¹⁰⁶I in the d5/2–g7/2 shell model with pairing and quadrupole forces

¹⁰⁶I is modelled as three protons and three neutrons outside an inert ¹⁰⁰Sn core, in the finite basis of the orbits 1d5/2 and 0g7/2 at ε = 0 and 0.2 MeV. They interact only through isovector pairing of time-reversed states, with G = 0.12 MeV (so that a J = 0 pair in one orbit gains (j + ½)G), and the force −0.02 MeV·(r₁r₂/b²)² P₂(cos θ₁₂) between distinct nucleons, for oscillator orbitals of length b. Bound the ground-state energy E, the lowest of 11,076 levels.

After allowing for any numerical error, bounds are rounded outwards (lower ones down, upper ones up). Gaps come from the printed numbers.

Diagonal elements of the interaction V, in MeV:
d5/2–d5/2, J = 0…5: −0.498, −0.091, −0.014, 0.057, 0.069, −0.049
d5/2–g7/2, J = 1…6: −0.125, −0.054, 0.010, 0.076, 0.057, −0.063 (T = 0) and −0.122, −0.062, 0.023, 0.062, 0.065, −0.052 (T = 1)
g7/2–g7/2, J = 0…7: −0.624, −0.117, −0.067, −0.007, 0.048, 0.075, 0.048, −0.067
Between J = 0 pairs in d5/2, g7/2, V ≈ [−0.498, −0.428; −0.428, −0.624].

Average over all determinants of protons (d5/2)³, neutrons (d5/2)³. Pair counts times means of the unrounded V, isospin 0 then 1, are 5.25·(−0.020) + 9.75·0.004 for d5/2–d5/2. With Σε = 0, this centroid gives E ≤ −0.06.

H is the sum over 15 pairs of V + (ε₁ + ε₂)/5, whose lowest eigenvalues, with their (J, T), are at least −0.950 (0, 1), −0.119 (1, 0), −0.093 (0, 1) and −0.083 (1, 1). So E ≥ 15·(−0.950) ≥ −14.25. By Yang's bound one pair state holds at most 6·24/(2·28) = 18/7 pairs, so filling the multiplets gives E ≥ (54/7)·(−0.950) + (51/7)·(−0.119) ≥ −8.20.

Minimizing ⟨H⟩ over two-body density matrices that obey necessary conditions gives a lower bound. Coupled to good angular momentum, the matrix has 43 entries. D, Q and G require ⟨O†O⟩ ≥ 0 for O = aa, a†a† and a†a, and T1 and T2 require ⟨O†O + OO†⟩ ≥ 0 for a†a†a† and a†a†a, in blocks labelled by the rank and isospin of O. Where a row's optimum clearly violates a block not yet imposed, one is named.
conditions | blocks, largest size | E ≥ | gap | violated eigenvalue | time
D | 14, 3 | −14.25 | 525% | G(1, 0): −0.95 | 20 ms
DQ | 28, 3 | −14.25 | 525% | G(1, 0): −0.95 | 40 ms
DG | 30, 4 | −3.20 | 38% | T2(1/2, 1/2): −0.065 | 60 ms
DQG | 44, 4 | −3.20 | 38% | T2(1/2, 1/2): −0.065 | 70 ms
+T1 | 63, 17 | −3.20 | 38% | T2(1/2, 1/2): −0.065 | 0.1 s
+T2 | 84, 49 | −2.74 | 18% | – | 0.9 s
From above, Hartree–Fock (0.2 s) gives −0.90 and diagonalization (11,076 states, 0.4 s) gives −2.33. So −2.74 ≤ E ≤ −2.33 MeV, with the lower bound from the +T2 row, whose own certificate isn't printed. Gaps to that upper bound are shares of 2.27 MeV, the trial state's gain below the centroid.

In the trial state, the DQG certificate's squares make up its gap of 0.87 MeV (D 63%, G 37%). Of its 16 G blocks, these matter most. Listed, from unrounded values, are the lowest eigenvalue at the DQ optimum, the MeV lost if the block is dropped, its squares' value in the trial state, and the main transitions in its leading square.
block | eigenvalue | loss | value | transitions
(0, 1) | 0.53 | 0.46 | 0.14 | 61% d5/2→d5/2, 39% g7/2→g7/2
(3, 0) | −0.95 | 0.30 | 0.05 | 45% g7/2→g7/2, 28% d5/2→d5/2, 17% g7/2→d5/2
(5, 0) | −0.95 | 0.28 | 0.05 | 96% d5/2→d5/2
(1, 0) | −0.95 | 0.20 | 0.004 | 62% d5/2→d5/2, 23% g7/2→d5/2, 12% d5/2→g7/2
(6, 0) | −0.86 | 0.15 | 0.01 | 65% g7/2→d5/2, 35% d5/2→g7/2
(7, 0) | −0.79 | 0.085 | 0.01 | 100% g7/2→g7/2
(4, 0) | −0.86 | 0.023 | 0.02 | 62% g7/2→d5/2, 38% d5/2→g7/2
(2, 0) | −0.86 | 0.020 | 0.01 | 64% g7/2→d5/2, 36% d5/2→g7/2

The orbits' occupations (uncertified), and the number of pairs in the fullest J = 0 isotriplet, with I the total spin:
optimum | d5/2 | g7/2 | pairs | ⟨I²⟩
DQ | 2.84 | 3.16 | 15.00 | −298.5
DQG | 3.28 | 2.72 | 3.00 | 3.3
+T1 | 3.28 | 2.72 | 3.00 | 3.3
+T2 | 3.32 | 2.68 | 2.64 | 1.2
Hartree–Fock | 3.84 | 2.16 | 0.92 | 17.5
diagonalization | 3.54 | 2.46 | 2.69 | 0

Neighbouring nuclei, with the same H, have these two lower bounds and upper bound:
nucleus | DQG | +T2, proton number fixed exactly | E ≤
¹⁰⁴I | −1.88 | −1.48 | −1.28
¹⁰⁵I | −2.55 | −2.24 | −1.60
¹⁰⁶I | −3.20 | −2.70 | −2.33
¹⁰⁷I | −3.73 | −2.93 | −2.23
¹⁰⁸I | −4.15 | −3.04 | −2.44
For ¹⁰⁶I itself, fixing the proton number sharpens the result to E ≥ −2.70 MeV. Removing a neutron from ¹⁰⁶I changes E by 0.09 to 1.10 MeV. E(¹⁰⁵I) + E(¹⁰⁷I) − 2E(¹⁰⁶I) is between −0.51 and 1.57, which leaves its sign open.